An electron in an orthorhombic nanocrystal with 14 facets

In nm, the crystal is cut out by y ≤ 5, x + y ≤ 6 and x + y + z ≤ 7, with their images under all sign changes. Bound the lowest eigenvalue λ of the continuum −∇² with hard walls, and the confinement energy 38.1λ/m meV for an effective mass of m = 0.25 electron masses.

Bounds are rounded outwards (lower ones down, upper ones up). Gaps, percentages and energies in meV come from the printed bounds.

facet | copies | corners | area | distance from (0, 0, 0) | copies×area/distance
y = 5 | 2 | (−1, 5, −1), (−1, 5, 1), (0, 5, 2), (1, 5, 1), (1, 5, −1), (0, 5, −2) | 6 | 5 | 12/5
x + y = 6 | 4 | (6, 0, −1), (1, 5, −1), (1, 5, 1), (6, 0, 1) | 10√2 | 3√2 | 40/3
x + y + z = 7 | 8 | (6, 0, 1), (1, 5, 1), (0, 5, 2), (0, 0, 7) | 35√3/2 | 7√3/3 | 60

The volume is 20 + 80 + 980/3 = 1280/3, and a ball of that volume has a lower level (Faber–Krahn), so λ ≥ 0.4525. A trial state that is constant on scaled copies of the surface gives λ ≤ π²Σ(area/distance)/(3×volume) ≈ π²×75.733/(3×426.67), at most 0.5840.

The section at height z or −z has the area S = 70 for 0 ≤ z ≤ 1, 90 − 20z for 1 ≤ z ≤ 2 and 98 − 28z + 2z² for 2 ≤ z ≤ 7. By Faber–Krahn in the plane it costs at least V = (2.4048255…)²π/S, so the lowest level of −f″ + Vf is a lower bound. With each slab's least V, integrate −f″ + Vf = 0.416f downwards from f(7) = 0:

down to z | largest S | V ≥ | −f′/f
6.8 | 0.08000 | 227 | 15.1
6.4 | 0.7200 | 25.2 | 5.07
6 | 2.000 | 9.08 | 3.10
5.6 | 3.920 | 4.63 | 2.22
5.2 | 6.480 | 2.80 | 1.71
4.8 | 9.680 | 1.87 | 1.38
4.4 | 13.52 | 1.34 | 1.13
4 | 18.00 | 1.00 | 0.945
3.6 | 23.12 | 0.785 | 0.795
3.2 | 28.88 | 0.629 | 0.669
2.8 | 35.28 | 0.514 | 0.559
2.4 | 42.32 | 0.429 | 0.461
2 | 50.00 | 0.363 | 0.371
1.6 | 58.00 | 0.313 | 0.287
1.2 | 66.00 | 0.275 | 0.206
0.8 | 70.00 | 0.259 | 0.132
0.4 | 70.00 | 0.259 | 0.065
0 | 70.00 | 0.259 | 0.0018

With no node and f still growing at the middle, λ ≥ 0.416. Among states even under x → −x, y → −y and z → −z, Liu's Crouzeix–Raviart bound (11056 faces) puts the first two levels above 0.467 and 1.26. Given the second, Lehmann–Goerisch turns each Ritz upper bound into a lower one, here with polynomials on 74 tetrahedra:

degree | functions | lower | upper | gap/upper | time
2 | 107 | 0.4886 | 0.4961 | 1.5% | 30 ms
3 | 350 | 0.49134 | 0.49167 | 0.067% | 50 ms
4 | 818 | 0.491455 | 0.491526 | 0.014% | 0.1 s
6 | 2725 | 0.491485 | 0.491496 | 0.0022% | 0.6 s

With 0.491485 ≤ λ ≤ 0.491496, the energy is 74.9023 to 74.9040 meV, of which Faber–Krahn proves 92% and the slices 85%. The lowest level that is odd under x → −x lies in [1.00033, 1.00064], by the same method, so it is 77.546 to 77.596 meV higher. The lowest level that is odd under y → −y lies in [1.00658, 1.00694], by the same method, so it is 78.498 to 78.556 meV higher. The lowest level that is odd under z → −z lies in [0.969580, 0.969674], by the same method, so it is 72.860 to 72.877 meV higher.